Casimir bounds for a Heisenberg magnet on a graph of seven sites and eleven bonds

Site i has spin sᵢ and spin vector Sᵢ (ħ = 1). Enclose the lowest eigenvalue E₀ of
  (a) H = S₁·S₂ + S₁·S₃ + S₂·S₃ + S₂·S₄ + S₂·S₅ + S₃·S₆ + S₃·S₇ + S₄·S₆ + S₄·S₇ + S₅·S₆ + S₅·S₇, with spin 3/2 on sites 1, 2 and 3; 1/2 on sites 4, 5, 6 and 7
  (b) H = 4S₁·S₂ + 4S₁·S₃ + 4S₂·S₃ + S₂·S₄ + S₂·S₅ + S₃·S₆ + S₃·S₇ + 3S₄·S₆ + 3S₄·S₇ + 3S₅·S₆ + 3S₅·S₇, with all spins 1
  (c) H = S₁·S₂ + S₁·S₃ + 2S₂·S₃ + S₂·S₄ + S₂·S₅ + S₃·S₆ + S₃·S₇ + S₄·S₆ + S₄·S₇ + S₅·S₆ + S₅·S₇, with all spins 1

Bounds are rounded outwards (lower ones down, upper ones up). Percentages come from the rounded numbers as printed.

(a) Giving each term its own lowest eigenvalue, E₀ ≥ −77/4. Larger blocks can do better, and the addition of angular momenta solves some of them.

If the spins of two groups of sites add up to p ≥ q, the scalar product of their spin vectors is at least −q(p + 1). Allowing stars (a site with some of its neighbours), write H as the sum of the left sides in
  (1/2)S₁·(S₂ + S₃) ≥ −(1/2)·(3/2)·4 = −3
  (1/2)S₂·(S₁ + S₃ + S₄ + S₅) ≥ −(1/2)·(3/2)·5 = −15/4
  (1/2)S₃·(S₁ + S₂ + S₆ + S₇) ≥ −15/4
  (1/2)S₄·(S₂ + S₆ + S₇) ≥ −(1/2)·(1/2)·(7/2) = −7/8
  (1/2)S₅·(S₂ + S₆ + S₇) ≥ −7/8
  (1/2)S₆·(S₃ + S₄ + S₅) ≥ −7/8
  (1/2)S₇·(S₃ + S₄ + S₅) ≥ −7/8
The shared terms add up: 1/2 + 1/2 = 1 for S₁·S₂, S₁·S₃, S₂·S₃, S₂·S₄, S₂·S₅, S₃·S₆, S₃·S₇, S₄·S₆, S₄·S₇, S₅·S₆, S₅·S₇. So E₀ ≥ −14.

Over all pairs of a group with total spin S, Σ Sᵢ·Sⱼ = [S(S+1) − Σ sᵢ(sᵢ+1)]/2. Allowing fully connected groups, write H as the sum of the left sides in
  S₂·(S₄ + S₅) ≥ −1·(5/2) = −5/2
  S₆·(S₃ + S₄ + S₅) ≥ −(1/2)·(7/2) = −7/4
  S₇·(S₃ + S₄ + S₅) ≥ −7/4
  S₁·S₂ + S₁·S₃ + S₂·S₃ ≥ (3/4 − 3·(15/4))/2 = −21/4
So E₀ ≥ −45/4 = −11.25. Allowing bipartite blocks (two groups with every bond between them) gains nothing.

For an upper bound, take the state with
  S₃ + S₄ + S₅ (spin 5/2) and S₂ + S₆ + S₇ (spin 5/2) coupled to spin 0, with scalar product −35/4
  S₁ᶻ = 3/2
In a group of sites at its largest spin p, Sᵢ acts as sᵢ/p times the group's spin, and an inner bond gives sᵢsⱼ. A bond between separate factors of the state gives ⟨Sᵢᶻ⟩⟨Sⱼᶻ⟩. This gives ⟨H⟩ = −63/20 − 21/20 − 21/20 − 21/20 − 21/20 − 7/20 − 7/20 − 7/20 − 7/20 = −35/4 = −8.75.

Hence −11.25 ≤ E₀ ≤ −8.75, a gap of 29% of the trial energy's depth below the spectrum's mean (at 0). Numerically (uncertified) E₀ ≈ −10.1540, so the upper bound has 56% of the slack.

(b) Term by term, E₀ ≥ −56.

Allowing stars, write H as the sum of the left sides in
  2S₁·(S₂ + S₃) ≥ −2·1·3 = −6
  S₂·(S₁ + S₃) ≥ −1·3 = −3
  S₂·(S₁ + S₃ + S₄ + S₅) ≥ −1·5 = −5
  S₃·(S₁ + S₂) ≥ −3
  S₃·(S₁ + S₂ + S₆ + S₇) ≥ −5
  3S₄·(S₆ + S₇) ≥ −3·1·3 = −9
  3S₅·(S₆ + S₇) ≥ −9
Here 2 + 1 + 1 = 4 for S₁·S₂, S₁·S₃; 1 + 1 + 1 + 1 = 4 for S₂·S₃. So E₀ ≥ −40.

Allowing fully connected groups, write H as the sum of the left sides in
  S₄·(S₆ + S₇) ≥ −3
  S₄·(S₂ + S₆ + S₇) ≥ −1·4 = −4
  S₅·(S₆ + S₇) ≥ −3
  S₅·(S₂ + S₆ + S₇) ≥ −4
  S₆·(S₃ + S₄ + S₅) ≥ −4
  S₇·(S₃ + S₄ + S₅) ≥ −4
  4[S₁·S₂ + S₁·S₃ + S₂·S₃] ≥ 4(0 − 3·2)/2 = −12
Here 1 + 1 + 1 = 3 for S₄·S₆, S₄·S₇, S₅·S₆, S₅·S₇. So E₀ ≥ −34. Allowing bipartite blocks gains nothing.

For an upper bound, take the state with
  S₆ + S₇ (spin 2) and S₃ + S₄ + S₅ (spin 3) coupled to spin 1 up, with scalar product −8 and ⟨S₃ᶻ⟩ = ⟨S₄ᶻ⟩ = ⟨S₅ᶻ⟩ = 2/3, ⟨S₆ᶻ⟩ = ⟨S₇ᶻ⟩ = −1/2
  the singlet S₁·S₂ = −2
The moments follow from a rule: if spins p and q are coupled to total spin S with Sᶻ = S, the first has the mean z component [S(S+1) + p(p+1) − q(q+1)]/(2S + 2). This gives ⟨H⟩ = 4·(−2) − 4/3 − 4/3 + 3·(−4/3) + 3·(−4/3) + 3·(−4/3) + 3·(−4/3) = −80/3 ≤ −26.6666.

Hence −34 ≤ E₀ ≤ −26.6666, a gap of 28% of the trial energy's depth below the spectrum's mean (at 0). Numerically E₀ ≈ −31.6033, so the upper bound has 67% of the slack.

(c) Term by term, E₀ ≥ −24.

Allowing stars, write H as the sum of the left sides in
  S₂·(S₁ + S₃ + S₄ + S₅) ≥ −5
  S₃·(S₁ + S₂ + S₆ + S₇) ≥ −5
  S₄·(S₆ + S₇) ≥ −3
  S₅·(S₆ + S₇) ≥ −3
Here 1 + 1 = 2 for S₂·S₃. So E₀ ≥ −16.

Allowing fully connected groups, write H as the sum of the left sides in
  S₂·(S₃ + S₄ + S₅) ≥ −4
  S₆·(S₃ + S₄ + S₅) ≥ −4
  S₇·(S₃ + S₄ + S₅) ≥ −4
  S₁·S₂ + S₁·S₃ + S₂·S₃ ≥ (0 − 3·2)/2 = −3
Here 1 + 1 = 2 for S₂·S₃. So E₀ ≥ −15. Allowing bipartite blocks gains nothing.

For an upper bound, take the state with
  S₃ + S₄ + S₅ (spin 3) and S₂ + S₆ + S₇ (spin 3) coupled to spin 0, with scalar product −12
  S₁ᶻ = 1
This gives ⟨H⟩ = 2·(−4/3) − 4/3 − 4/3 − 4/3 − 4/3 − 4/3 − 4/3 − 4/3 − 4/3 = −40/3 ≤ −13.3333.

Hence −15 ≤ E₀ ≤ −13.3333, a gap of 13% of the trial energy's depth below the spectrum's mean (at 0). Numerically E₀ ≈ −13.5802, so the lower bound has 85% of the slack.